Temple's bound by hand for the lowest Pᵉ level of charges −1, −1, +3 with masses 3, 1, 20

Particles 1, 2 and 3 have charges −1, −1, +3 and masses 3, 1, 20, and move in continuous space. With ħ = 1,
H = p₁²/6 + p₂²/2 + p₃²/40 − 3/r₁ − 3/r₂ + 1/r₁₂,
where r₁ and r₂ are measured from particle 3 and p₃ = −p₁ − p₂.
The Pᵉ sector has L = 1 and even parity. It has no s orbitals, so its continuum starts at E∞ = −2.93478260…, the 2p energy of the pair (1, 3), whose reduced mass is about 2.609. Enclose its lowest level E₁ with a single exponential, relative to the binding energy B = E∞ − E₁.

Bounds are rounded outwards (lower ones down, upper ones up). Gaps and the final percentages come from the printed numbers.

Removing the recoil. Particle 3's kinetic energy and a share of particle 1's attraction form a hydrogenic problem, with no s wave in this sector, so p₃²/40 − 0.391/r₁ ≥ −20 × 0.391²/8. That leaves an atom with a fixed centre:
H ≥ H′ = p₁²/6 + p₂²/2 − 2.609/r₁ − 3/r₂ + 1/r₁₂ − 0.382202…

The next level. Removing the positive term 1/r₁₂ lowers the first levels to −4.05978… (2p2p), −3.43478… (2p3p), −3.21603… (2p4p) and −3.11478… (2p5p). On 2p2p, 2p3p and 2p4p, r₁₂ has the matrix D ≈ [1.803, −0.5589, −0.2296; −0.5589, 4.229, −1.236; −0.2296, −1.236, 7.702], and by Cauchy–Schwarz 1/r₁₂ is at least the operator that is D⁻¹ on them and 0 elsewhere (Bazley's projection). Adding D⁻¹ to their energies gives [−3.47433, 0.08653, 0.03134; 0.08653, −3.17389, 0.04445; 0.03134, 0.04445, −3.07813], with eigenvalues −3.4983, −3.1768 and −3.0512. 2p5p and the higher states stay put, so, rounding down, E₂ ≥ −3.177. With no level in between, (H − E₁)(H + 3.177) ≥ 0, which is Temple's E₁ ≥ ⟨H⟩ − σ²/(−3.177 − ⟨H⟩) for a state with ⟨H⟩ < −3.177 and variance σ².

An uncorrelated function. Take φ = A exp(−3.91r₁ − r₂), with wⱼ = xⱼ + iyⱼ, A = w₁z₂ − z₁w₂ and θᵢ the angle at particle i:
Hφ/φ ≈ −3.455219 − 7/(3000r₁) − 0.9/r₂ + 1/r₁₂ − 0.1955 cos θ₃.
Here ⟨1/r₁⟩ = 1.955, ⟨1/r₂⟩ = 0.5, ⟨1/r₁₂⟩ ≈ 0.473218 and ⟨cos θ₃⟩ = 0, so ⟨H⟩ ≈ −3.455219 − 0.004562 − 0.450000 + 0.473218 = −3.436563, which rounds up to −3.4365. Also ⟨1/r₁₂²⟩ ≈ 0.289355, ⟨1/r₁²⟩ ≈ 5.09603, ⟨1/(r₁r₁₂)⟩ ≈ 0.941140, ⟨1/r₂²⟩ = 1/3, ⟨1/(r₂r₁₂)⟩ ≈ 0.299167, ⟨cos² θ₃⟩ = 0.2 and ⟨cos θ₃/r₁₂⟩ ≈ 0.0319992. The covariances of 1/r₁, 1/r₂, 1/r₁₂ and cos θ₃ are
[1.274, 0, 0.01600, 0; 0, 0.08333, 0.06256, 0; 0.01600, 0.06256, 0.06542, 0.03200; 0, 0, 0.03200, 0.2000].
Weighted by the coefficients in Hφ/φ, the diagonal gives 0.000007 + 0.06750 + 0.06542 + 0.00764 and the cross terms −0.12519, so σ² ≈ 0.0154. Subtracting 0.0154/0.2595 gives −3.4959 ≤ E₁ ≤ −3.4365.

A correlated function. Take φ = A exp(−3.91r₁ − 1.1r₂ + 0.05r₁₂):
Hφ/φ ≈ −3.567136 − 7/(3000r₁) − 0.69/r₂ + 13/(15r₁₂) + 0.0651667 cos θ₁ + 0.055 cos θ₂ − 0.21505 cos θ₃.
Here ⟨1/r₁⟩ ≈ 1.94838, ⟨1/r₂⟩ ≈ 0.526458, ⟨1/r₁₂⟩ ≈ 0.492918, ⟨cos θ₁⟩ ≈ 0.264919, ⟨cos θ₂⟩ ≈ 0.941668 and ⟨cos θ₃⟩ ≈ −0.0120418, so ⟨H⟩ ≈ −3.567136 − 0.004546 − 0.363256 + 0.427196 + 0.017264 + 0.051792 + 0.002590 = −3.436096, which rounds up to −3.4360. The covariances of 1/r₁, 1/r₂, 1/r₁₂, cos θ₁, cos θ₂ and cos θ₃ are
[1.26861, −8.62357e-4, 0.0189719, −0.0964333, 0.0344943, 0.00438333; −8.62357e-4, 0.0930078, 0.0674364, 0.0344943, −0.0186493, 2.38482e-4; 0.0189719, 0.0674364, 0.0699201, −0.00424649, −0.0150944, 0.0344943; −0.0964333, 0.0344943, −0.00424649, 0.187266, −0.00772090, −0.175333; 0.0344943, −0.0186493, −0.0150944, −0.00772090, 0.00987280, −0.00953930; 0.00438333, 2.38482e-4, 0.0344943, −0.175333, −0.00953930, 0.199506].
Weighted by the coefficients in Hφ/φ, the diagonal gives 0.0000069 + 0.0442810 + 0.0525178 + 0.0007953 + 0.0000299 + 0.0092265 and the cross terms −0.0920163, so σ² ≈ 0.014841. Subtracting 0.014841/0.259 gives −3.4934 ≤ E₁ ≤ −3.4360.

For scale, a separate calculation with 126 Hylleraas terms gives −3.439534 ≤ E₁ ≤ −3.439517, whose upper end gives B ≈ 0.505. These are several choices of exp(−αr₁ − βr₂ + γr₁₂), some tuned on a coarse grid:
choice | α, β, γ | E₁ ≤ | σ² | E₁ ≥ | gap/B
hydrogenic | 3.9130…, 10/7, 0 | −3.3603 | 0.0994 | −3.903 | 1.1
tuned for ⟨H⟩ at γ = 0 | 3.91, 1, 0 | −3.4365 | 0.0154 | −3.4959 | 0.12
tuned for Temple at γ = 0 | 3.91, 1, 0 | −3.4365 | 0.0154 | −3.4959 | 0.12
tuned for ⟨H⟩ | 3.91, 1, 0 | −3.4365 | 0.0154 | −3.4959 | 0.12
tuned for Temple | 3.91, 1.1, 0.05 | −3.4360 | 0.014841 | −3.4934 | 0.11
exact cusps | 3.9130…, 10/7, 0.375 | −3.4032 | 0.1047 | −3.867 | 0.92

One more term, ψ = (1 + t f) A exp(−3.91r₁ − 1.1r₂ + 0.05r₁₂), with t chosen for the lower bound:
f | t | E₁ ≤ | σ² | E₁ ≥ | gap/B
r₁₂² | −0.0094 | −3.4341 | 0.0135 | −3.4867 | 0.10
r₁r₂ cos θ₃ | 0.033 | −3.4375 | 0.0103 | −3.4771 | 0.078
r₂² | 0.042 | −3.4280 | 0.0142 | −3.4846 | 0.11
The table leaves out f = r₁₂, (r₁ − r₂)², r₁r₂, r₁, r₂ and (r₁₂ − r₂), each of which removes under 3% of the lower bound's error. For f = r₁r₂ cos θ₃, in Lehmann's form, E₁ ≥ −3.177 + ‖(H + 3.177)ψ‖²/⟨ψ|H + 3.177|ψ⟩ ≈ −3.177 − (0.08197 − 0.2295t + 3.417t²)/(0.2591 + 0.08429t − 1.386t²), which at t = 0.033 is at least −3.4771.

Measured from −3.439517, that function's upper bound is 0.40% of B higher and its lower bound 7.4% lower, against 120% without repulsion. Bazley's small matrix itself gives E₁ ≥ −3.499, which is 12% lower.